A one-dimensional complex A₃B₂ with contact forces

The real line holds three bosons A of mass 3 and charge −1 and two bosons B of mass 5 and charge 2. H = Σpᵢ²/2mᵢ + Σgᵢⱼδ(xᵢ − xⱼ) over ten pairs (ħ = 1), with the charges' products g(AA) = 1, g(AB) = −2 and g(BB) = 4. Is A₃B₂ stable, and where is the bottom E of its spectrum?

Decimal bounds, including those on the margin of stability, are rounded outwards (lower ones down, upper ones up). Percentages come from the printed bounds.

A pair of reduced mass μ has the cusp exp(−κ|x|), with κ = −μg: κ(AA) = −1 × 3/2 = −3/2, κ(AB) = 2 × 15/8 = 15/4 and κ(BB) = −4 × 5/2 = −10. So AB is bound at −½ × 15/4 × 2 = −15/4.

Hall–Post: the internal kinetic energy is the sum of the pairs' relative ones with weights (mᵢ + mⱼ)/19, and each weight divides that pair's energy. Dropping the AA and BB repulsion leaves E ≥ −6 × (15/4)/(8/19) = −855/16 = −53.4375.

Barta: E is at least the least Hψ/ψ of any positive ψ. The product ψ of the ten cusps cancels every δ, and decays in each gap at the rate a = Σκ of the pairs spanning it. With vᵢ = −∂ᵢ ln ψ/mᵢ, the six orderings up to reflection have
ordering | a | v | Hψ/ψ = −Σ½mv²
AAABB | 9/2, 12, 45/2, 5/4 | −3/2, −5/2, −7/2, 17/4, 1/4 | −27/8 − 75/8 − 147/8 − 1445/32 − 5/32 = −1223/16
AABAB | 9/2, 12, −7/4, 5/4 | −3/2, −5/2, 11/4, −1, 1/4 | −27/8 − 75/8 − 605/32 − 3/2 − 5/32 = −533/16
AABBA | 9/2, 12, −7/4, 9/2 | −3/2, −5/2, 11/4, −5/4, 3/2 | −27/8 − 75/8 − 605/32 − 125/32 − 27/8 = −623/16
ABAAB | 9/2, −7/4, −7/4, 5/4 | −3/2, 5/4, 0, −1, 1/4 | −27/8 − 125/32 − 3/2 − 5/32 = −143/16
ABABA | 9/2, −7/4, −7/4, 9/2 | −3/2, 5/4, 0, −5/4, 3/2 | −27/8 − 125/32 − 125/32 − 27/8 = −233/16
BAAAB | 5/4, −7/4, −7/4, 5/4 | −1/4, 1, 0, −1, 1/4 | −5/32 − 3/2 − 3/2 − 5/32 = −53/16
The least value, in AAABB, proves E ≥ −1223/16 = −76.4375. The rate between AB and A₂B is −7/4, so ψ is not normalizable and is no trial state.

The v need not be a gradient. Squaring ∂ᵢ + mᵢvᵢ proves E ≥ −max Σ½mv² whenever the separation speeds of two neighbours, before and after their exchange, add up to at least −2g: −2 for AA, 4 for AB and −8 for BB. The optimum rounds to this, with v reversed and negated in mirror images.
ordering | v | Σ½mv²
AAABB | −0.09, −1.09, −2.09, 1.97, 0 | 18.0487
AABAB | −1.28, −2.28, 0.29, 0.23, 1.72 | 17.9408
AABBA | −0.81, −1.81, 1.58, −0.94, 1.57 | 18.04565
ABAAB | −2.08, −0.81, 0.62, −0.38, 1.91 | 18.0433
ABABA | −2.32, −0.61, 0, 0.61, 2.32 | 18.0077
BAAAB | −1.73, 1, 0, −1, 1.73 | 17.9645
In AABBA, for instance, AA has 2 × (−1) = −2, AB has 3.39 + 0.61 = 4 with ABABA, BB has 2 × (−2.52) = −5.04 and BA has 2.51 + 1.49 = 4 with AABAB. Hence E ≥ −18.0487.

For an upper bound, let the rate in a gap depend freely on the two groups that it separates: a = 4.9 for A–A₂B₂, 6.5 for B–A₃B, 11 for A₂–AB₂, 4.4 for AB–A₂B and 18.7 for B₂–A₃.
ordering | probability | v | Σ½mv² | contacts Σga
AAABB | 0.0307 | −49/30, −61/30, −77/30, 2.44, 1.3 | 39.19 | 4.9 + 11 − 37.4 + 26 = 4.5
AABAB | 0.1305 | −49/30, −61/30, 1.32, −0.7, 1.3 | 19.52 | 4.9 − 22 − 8.8 − 13 = −38.9
AABBA | 0.1731 | −49/30, −61/30, 1.32, −0.1, 49/30 | 18.59 | 4.9 − 22 + 17.6 − 9.8 = −9.3
ABAAB | 0.3263 | −49/30, 0.1, 0, −0.7, 1.3 | 8.987 | −9.8 − 8.8 + 4.4 − 13 = −27.2
ABABA | 0.2164 | −49/30, 0.1, 0, −0.1, 49/30 | 8.053 | −9.8 − 8.8 − 8.8 − 9.8 = −37.2
BAAAB | 0.1230 | −1.3, 0.7, 0, −0.7, 1.3 | 9.920 | −13 + 4.4 + 4.4 − 13 = −17.2
The unrounded entries give E ≤ −12.7252, and sums of 3, 8 and 24 such functions, with identical particles told apart and then symmetrized, give −12.9451, −13.5645 and −13.8427 (8.8 s).

Against E ≤ −13.8427, relative gaps are 286% for Hall–Post, 452% for Barta and 30% for the unrounded v, whose bound is −18.0182 (20 ms). Dropping the AA repulsion lowers that to −24.230. Dropping the BB repulsion lowers that to −22.619. Uncertified, the optimum's multipliers (and the trial state) give probability 0.177 (0.291) to ABAAB, 0.121 (0.196) to ABABA and 0.309 (0.184) to AABBA, the trial state's three likeliest orderings, while ⟨δ⟩ is 1.41 (1.55) for AA, 3.36 (2.96) for AB and under 0.01 (0.75) for BB.

The same bound on the fragments gives thresholds of at least −13.2928 for A + A₂B₂, at least −10.1633 for AB + A₂B, at least −8.3406 for B + A₃B, at least −7.3046 for A₂ + AB₂ and 0 for B₂ + A₃. So A₃B₂ is stable, by at least 0.5499, or about 4.0% of |E|.